A bound from hypervirial identities for a linear-plus-cubic potential on the line

(a) A particle on the line has H = −d²/dx² + V with V = |x|³/2 + |x| (ħ²/2m = 1). E₀ is its lowest energy among odd states. Bound E₀ from below using only the relations between the moments of an eigenstate.
(b) As in (a), with V = 2|x|³ + |x|.
(c) As in (a), with V = 9|x|³ + |x|.

Bounds are rounded outwards (lower ones down, upper ones up). Gaps and percentages come from the rounded numbers as printed.

(a) Writing ψ = xf(|x|) makes f a radial function in 3 dimensions, with ∇²f = f″ + 2f′/x and weight x². Below, x stands for |x|.

In an eigenstate the commutator of H with xⁿ⁺¹ d/dx averages to zero. Eliminating f′² by the equation of motion leaves E⟨xⁿ⟩ = ⟨xⁿV + xⁿ⁺¹V′/(2n + 2)⟩ − (n(n − 1)/4)⟨xⁿ⁻²⟩. A combination of these reads E⟨w⟩ = ⟨wU⟩, and if its weight w(x) is positive then E ≥ inf U.

Here
  n = 1: E⟨x⟩ = ⟨7x⁴/8 + 5x²/4⟩
  n = 2: E⟨x²⟩ = ⟨3x⁵/4 + 7x³/6 − 1/2⟩
  n = 3: E⟨x³⟩ = ⟨11x⁶/16 + 9x⁴/8 − 3x/2⟩
The weight w = x³ − 23x²/8 + 17x/8 = x(x − 23/16)² + 15x/256 gives wU = 11x⁶/16 − 69x⁵/32 + 191x⁴/64 − 161x³/48 + 85x²/32 − 3x/2 + 23/16, and
  x(8x² − 23x + 17)(U − 13/6) = 11x⁶/2 − 69x⁵/4 + 191x⁴/8 − 265x³/6 + 853x²/12 − 293x/6 + 23/2 = (x − 3/2)²[x(x − 1/2)²(11x/2 + 19/4) + (101/8)(x − 191/303)² + 485/7272] + (x − 1/4)² + 11x/192 ≥ 0
so E₀ ≥ 13/6 > 2.166.

Upper bound. The mean energy of any trial state is at least E₀. The state f = e^(−a²x²/2) has ⟨xⁿ⁺²⟩/⟨xⁿ⟩ = (n + 3)/(2a²) and ⟨x⟩ = 2/(√π·a), and kinetic energy 3a²/2. So ⟨H⟩ = 3a²/2 + 2/(√π·a³) + 2/(√π·a), which has a minimum near a = 1.10, and a = 9/8 gives E₀ ≤ 243/128 + 1024/(729√π) + 16/(9√π) < 3.694.

So 2.166 ≤ E₀ ≤ 3.694, a gap of 41% of the height above the bottom of the well. Numerically (uncertified) E₀ ≈ 3.6866. On the same scale the lower bound misses it by 41%, and the upper by 0.20%.

(b) Here
  n = 1: E⟨x⟩ = ⟨7x⁴/2 + 5x²/4⟩
  n = 2: E⟨x²⟩ = ⟨3x⁵ + 7x³/6 − 1/2⟩
  n = 3: E⟨x³⟩ = ⟨11x⁶/4 + 9x⁴/8 − 3x/2⟩
The weight w = x³ − 7x²/3 + 17x/12 = x(x − 7/6)² + x/18 gives wU = 11x⁶/4 − 7x⁵ + 73x⁴/12 − 49x³/18 + 85x²/48 − 3x/2 + 7/6, and
  x(12x² − 28x + 17)(U − 17/6) = 33x⁶ − 84x⁵ + 73x⁴ − 200x³/3 + 1207x²/12 − 397x/6 + 14 = (x − 1/2)²[x(x − 4/3)²(33x + 37) + (215/4)(x − 1)² + 19x/18 + 9/4] + x³/2 + 23x²/48 ≥ 0
so E₀ ≥ 17/6 > 2.833.

Upper bound. The state f = e^(−a²x²/2) has ⟨xⁿ⁺²⟩/⟨xⁿ⟩ = (n + 3)/(2a²) and ⟨x⟩ = 2/(√π·a), and kinetic energy 3a²/2. So ⟨H⟩ = 3a²/2 + 8/(√π·a³) + 2/(√π·a), which has a minimum near a = 1.39, and a = 7/5 gives E₀ ≤ 147/50 + 1000/(343√π) + 10/(7√π) < 5.391.

So 2.833 ≤ E₀ ≤ 5.391, a gap of 48% of the height above the bottom of the well. Numerically (uncertified) E₀ ≈ 5.3820. On the same scale the lower bound misses it by 47%, and the upper by 0.17%.

(c) Here
  n = 1: E⟨x⟩ = ⟨63x⁴/4 + 5x²/4⟩
  n = 2: E⟨x²⟩ = ⟨27x⁵/2 + 7x³/6 − 1/2⟩
  n = 3: E⟨x³⟩ = ⟨99x⁶/8 + 9x⁴/8 − 3x/2⟩
The weight w = x³ − 17x²/10 + 3x/4 = x(x − 17/20)² + 11x/400 gives wU = 99x⁶/8 − 459x⁵/20 + 207x⁴/16 − 119x³/60 + 15x²/16 − 3x/2 + 17/20, and
  x(20x² − 34x + 15)(U − 9/2) = 495x⁶/2 − 459x⁵ + 1035x⁴/4 − 389x³/3 + 687x²/4 − 195x/2 + 17 = (x − 2/5)²[x(x − 4/5)²(495x/2 + 135) + (1359/20)(x − 5/4)² + 2309x/600 + 5/64] + 107x²/750 + 901x/3750 ≥ 0
so E₀ ≥ 9/2 = 4.5.

Upper bound. The state f = e^(−a²x²/2) has ⟨xⁿ⁺²⟩/⟨xⁿ⟩ = (n + 3)/(2a²) and ⟨x⟩ = 2/(√π·a), and kinetic energy 3a²/2. So ⟨H⟩ = 3a²/2 + 36/(√π·a³) + 2/(√π·a), which has a minimum near a = 1.85, and a = 9/5 gives E₀ ≤ 243/50 + 500/(81√π) + 10/(9√π) < 8.97.

So 4.50 ≤ E₀ ≤ 8.97, a gap of 50% of the height above the bottom of the well. Numerically (uncertified) E₀ ≈ 8.929. On the same scale the lower bound misses it by 50%, and the upper by 0.46%.